Contact forces on a line: energy bounds for AAB, AAAB, AAAAB and AAAAAB with masses 6 : 1

Particles on a continuous line, at zero total momentum, have H = Σpᵢ²/2mᵢ − Σgᵢⱼ δ(xᵢ − xⱼ), with ħ = 1, masses m_A = 6 and m_B = 1, and couplings g_AA = 3 and g_AB = 2. Like particles are bosons. Bound the bottom E of the spectrum of AAB, AAAB, AAAAB and AAAAAB, and test its stability.

Bounds given as decimals are rounded outwards (lower ones down, upper ones up), and decimal values of ε down. Percentages come from the printed numbers.

Pairs. If the kinetic energy is shared out as Σaᵢⱼpᵢⱼ², with pᵢⱼ conjugate to xᵢ − xⱼ, each attractive pair contributes at least −g²/4a. With μ the reduced mass, the naive a = 1/[2μ(N − 1)], for N particles, drops the pairs' overall motion, and Hall and Post's a = (mᵢ + mⱼ)/(2μΣm) does not. Their optimized version also mixes spectators' momenta into each pᵢⱼ (particles are numbered alphabetically). Percentages are gaps to the best upper bound, relative to its size.
For AAB, the attractive pairs AA and AB get a = (1/12, 7/24) and E ≥ −27 + 2 × (−24/7) = −237/7 (71%), or a = (2/13, 49/156) and E ≥ −117/8 + 2 × (−156/49) ≥ −21.00 (6.2%). With p₁₂ = (p₁ − p₂)/2 and p₁₃ = (p₁ − p₃)/2 + (3/7)p₂, the shares can be a = (0.16369, 0.29126), rounded down, and E ≥ −20.62 (4.3%).
For AAAB, the attractive pairs AA and AB get a = (1/18, 7/36) and E ≥ 3 × (−81/2) + 3 × (−36/7) = −1917/14 (102%), or a = (2/19, 49/228) and E ≥ 3 × (−171/8) + 3 × (−228/49) ≥ −78.09 (15%). With p₁₂ = (p₁ − p₂)/2 and p₁₄ = (p₁ − p₄)/2 + (3/7)(p₂ + p₃), the shares can be a = (0.10979, 0.19395), rounded down, and E ≥ −76.95 (14%).
For AAAAB, the attractive pairs AA and AB get a = (1/24, 7/48) and E ≥ 6 × (−54) + 4 × (−48/7) = −2460/7 (121%), or a = (2/25, 49/300) and E ≥ 6 × (−225/8) + 4 × (−300/49) ≥ −193.3 (22%). With p₁₂ = (p₁ − p₂)/2 and p₁₅ = (p₁ − p₅)/2 + (3/7)(p₂ + p₃ + p₄), the shares can be a = (0.08259, 0.1453), rounded down, and E ≥ −191.0 (20%).
For AAAAAB, the attractive pairs AA and AB get a = (1/30, 7/60) and E ≥ 10 × (−135/2) + 5 × (−60/7) = −5025/7 (134%), or a = (2/31, 49/372) and E ≥ 10 × (−279/8) + 5 × (−372/49) ≥ −386.8 (26%). With p₁₂ = (p₁ − p₂)/2 and p₁₆ = (p₁ − p₆)/2 + (3/7)(p₂ + p₃ + p₄ + p₅), the shares can be a = (0.06619, 0.1162), rounded down, and E ≥ −383.0 (25%).

Orderings. Cut space into the orderings of the particles, and split each contact's g into shares y and y′ for the two orderings that meet there. In one ordering, give the particles numbers u that step up by y from left to right. Completing the squares |∂ᵢΨ + 2mᵢuᵢΨ|², with Σmu shifted to 0, absorbs those shares and leaves the energy ε = −2[Σmu² − (Σmu)²/Σm], so E ≥ min ε. One choice is y = g/2. Another is Barta's, 2mᵢuᵢ = −∂ᵢ ln ψ for ψ = exp(−Σκᵢⱼ|xᵢ − xⱼ|) with κ = μg, and then ε is ψ's local energy. Mirror images are counted together.
For AAB, κ = 9 (AA) and 12/7 (AB).
ordering | ε for y = g/2 | 2mu from ψ | its ε
AAB | −249/13 | −75/7, 51/7, 24/7 | −1947/98
ABA | −24 | −75/7, 0, 75/7 | −1875/98
Halving is limited by ABA, where u = (0, 1, 2) and E ≥ −2[25 − 13²/13] = −24 (21%). Barta's choice is limited by AAB, and gives E ≥ −1947/98 (0.51%).
For AAAB, κ = 9 (AA) and 12/7 (AB).
ordering | ε for y = g/2 | 2mu from ψ | its ε
AAAB | −1251/19 | −138/7, −12/7, 114/7, 36/7 | −3330/49
AABA | −1431/19 | −138/7, −12/7, 12/7, 138/7 | −3258/49
Halving is limited by AABA, where u = (0, 3/2, 5/2, 7/2) and E ≥ −2[373/4 − (65/2)²/19] = −1431/19 (11%). Barta's choice is limited by AAAB, and gives E ≥ −3330/49 (0.45%).
For AAAAB, κ = 9 (AA) and 12/7 (AB).
ordering | ε for y = g/2 | 2mu from ψ | its ε
AAAAB | −3882/25 | −201/7, −75/7, 51/7, 177/7, 48/7 | −7815/49
AAABA | −4233/25 | −201/7, −75/7, 51/7, 24/7, 201/7 | −1101/7
AABAA | −174 | −201/7, −75/7, 0, 75/7, 201/7 | −7671/49
Halving is limited by AABAA, where u = (0, 3/2, 5/2, 7/2, 5) and E ≥ −2[973/4 − (125/2)²/25] = −174 (9.5%). Barta's choice is limited by AAAAB, and gives E ≥ −7815/49 (0.38%).
For AAAAAB, κ = 9 (AA) and 12/7 (AB).
ordering | ε for y = g/2 | 2mu from ψ | its ε
AAAAAB | −9330/31 | −264/7, −138/7, −12/7, 114/7, 240/7, 60/7 | −15090/49
AAAABA | −9906/31 | −264/7, −138/7, −12/7, 114/7, 36/7, 264/7 | −14946/49
AAABAA | −10194/31 | −264/7, −138/7, −12/7, 12/7, 138/7, 264/7 | −14874/49
Halving is limited by AAABAA, where u = (0, 3/2, 3, 4, 5, 13/2) and E ≥ −2[487 − 100²/31] = −10194/31 (7.1%). Barta's choice is limited by AAAAAB, and gives E ≥ −15090/49 (0.33%).

Best shares. Maximizing min ε, with y + y′ ≥ g at each contact, is a convex problem, whose solution is rounded here. The last column compares its multipliers with the orderings' probabilities in the best one-term trial state shown below, each rounded so that they add up to 1. For AAB:
ordering | y | ε | probability
AAB | 1.5, 1.092 | −19.77 | 0.865 / 0.862
ABA | 0.908, 0.908 | −19.79 | 0.135 / 0.138
So E ≥ −19.79, and with six decimals in y, E ≥ −19.7671 (0.0030%, 0.05 s).
For AAAB:
ordering | y | ε | probability
AAAB | 1.5, 1.5, 1.185 | −67.66 | 0.797 / 0.793
AABA | 1.5, 1, 0.815 | −67.66 | 0.203 / 0.207
So E ≥ −67.66, and with six decimals in y, E ≥ −67.6580 (0.0021%, 0.01 s).
For AAAAB:
ordering | y | ε | probability
AAAAB | 1.5, 1.5, 1.5, 1.277 | −158.9 | 0.753 / 0.748
AAABA | 1.5, 1.5, 1.092, 0.723 | −158.9 | 0.176 / 0.179
AABAA | 1.5, 0.908, 0.908, 1.5 | −159.0 | 0.071 / 0.073
So E ≥ −159.0, and with six decimals in y, E ≥ −158.887 (0.0019%, 0.02 s).
For AAAAAB:
ordering | y | ε | probability
AAAAAB | 1.5, 1.5, 1.5, 1.5, 1.37 | −307.0 | 0.721 / 0.716
AAAABA | 1.5, 1.5, 1.5, 1.185, 0.63 | −307.0 | 0.160 / 0.163
AAABAA | 1.5, 1.5, 1, 0.815, 1.5 | −307.0 | 0.119 / 0.121
So E ≥ −307.0, and with six decimals in y, E ≥ −306.954 (0.00098%, 0.02 s).

Upper bounds. The state exp(−Σ c × gap between neighbours) is continuous if each rate c depends only on the two groups that the gap separates, and an ordering then has weight Π1/c, as does its mirror image.
For AAB, ψ has c = 75/7 (A|AB) and 24/7 (B|AA), and the weighted mean of its ε gives E ≤ −19.76. A sum of six such terms gives −19.7665 (0.1 s).
For AAAB, ψ has c = 138/7 (A|AAB), 36/7 (B|AAA) and 150/7 (AA|AB), and the weighted mean of its ε gives E ≤ −1962/29. A sum of six such terms gives −67.6566 (0.1 s).
For AAAAB, ψ has c = 201/7 (A|AAAB), 48/7 (B|AAAA), 276/7 (AA|AAB) and 225/7 (AB|AAA), and the weighted mean of its ε gives E ≤ −158.8. A sum of six such terms gives −158.884 (0.07 s).
For AAAAAB, ψ has c = 264/7 (A|AAAAB), 60/7 (B|AAAAA), 402/7 (AA|AAAB), 300/7 (AB|AAAA) and 414/7 (AAA|AAB), and the weighted mean of its ε gives E ≤ −306.9. A sum of six such terms gives −306.951 (0.1 s).

Result. The same method bounds the fragments, whose energies are the break-up thresholds. For AAB, −19.7671 ≤ E ≤ −19.7665. The thresholds obey E(AA) ≥ −27/2 and E(AB) ≥ −12/7, so AAB is stable by at least 6.2. For AAAB, −67.6580 ≤ E ≤ −67.6566. The thresholds obey E(AAA) ≥ −54.0000, E(AAB) ≥ −19.7671 and E(AB) + E(AA) ≥ −15.2143, so AAAB is stable by at least 13. For AAAAB, −158.887 ≤ E ≤ −158.884. The thresholds obey E(AAAA) ≥ −135.000, E(AAAB) ≥ −67.658, E(AAA) + E(AB) ≥ −55.715 and E(AAB) + E(AA) ≥ −33.268, so AAAAB is stable by at least 23. For AAAAAB, −306.954 ≤ E ≤ −306.951. The thresholds obey E(AAAAA) ≥ −270.000, E(AAAAB) ≥ −158.887, E(AAAA) + E(AB) ≥ −136.715 and E(AAAB) + E(AA) ≥ −81.158, and the rest are no lower than the last, so AAAAAB is stable by at least 36.